Ground state of 3 logarithmic charges on the interval (−1, 2) beside 3 fixed charges

3 classical unit charges move on the interval (−1, 2), with the pair energy −ln|x − x′|. Each also has the energy U(x) = −(1/2) ln|x + 1| − 2 ln|x| − ln|x − 2|, from a charge 1/2 fixed at −1, a charge 2 fixed at 0 and a charge 1 fixed at 2. Find the lowest energy E₀, and how many charges lie on each side of 0.

Bounds, including the cost of any other n, are rounded outwards (lower ones down, upper ones up). Gaps come from the printed bounds.

With the order fixed, and the number n of charges left of 0, every term is convex, so the energy lies above its tangent plane and a stationary point is that sector's minimum. Following Stieltjes, let y = Π(x − x_i). The force on x_i from the other mobile charges is y″/(2y′), and must equal U′ = −(1/2)/(x + 1) − 2/x − 1/(x − 2). So (x³ − x² − 2x)y″ + (7x² − 4x − 8)y′ vanishes at all 3 zeros of y, and is a multiple of y. The leading power fixes the factor as 27x + λ, with λ still free.

Moving 27xy to the left leaves a tridiagonal eigenvalue problem for λ:
1 ↦ −27x
x ↦ −20x² − 4x − 8
x² ↦ −11x³ − 10x² − 20x
x³ ↦ −18x³ − 36x²
The leading minors of λ minus this matrix, by the three-term recursion, are
λ
λ² + 4λ − 216
λ³ + 14λ² − 576λ − 2160
λ⁴ + 32λ³ − 720λ² − 14112λ + 46656

The last has 4 real roots. Each gives a y with a different n, as isolating its zeros in interval arithmetic shows, so every sector is covered. Σx and E use the unrounded zeros.
λ | Σx | zeros | n | E, at least
−40.471 | −2.043 | −0.942, −0.716, −0.384 | 3 | 5.2233
−17.257 | 0.068 | −0.916, −0.587, 1.571 | 2 | −0.1970
2.93 | 1.903 | −0.86, 1.064, 1.699 | 1 | −1.682147
22.797 | 3.709 | 0.667, 1.276, 1.766 | 0 | 0.6124
Each sector attains its E, so −1.682147 ≤ E₀ ≤ −1.682146, with n = 1. Any other n costs at least 1.4 more. For n = 1, y ≈ x³ − 1.903x² − 0.5698x + 1.556.

Cluster bounds, for comparison. Averaging over all subsets of m charges, E is 6/(m(m − 1)) times the mean energy of a subset in the weaker field tU, with t = (m − 1)/2. The same equation gives a subset's minimum. The last column is the gap per pair, relative to the unit coupling.
m | t | best positions | minimum | factor | lower bound | gap
2 | 1/2 | −0.857, 1.565 | −1.03611 | 3 | −3.109 | 48%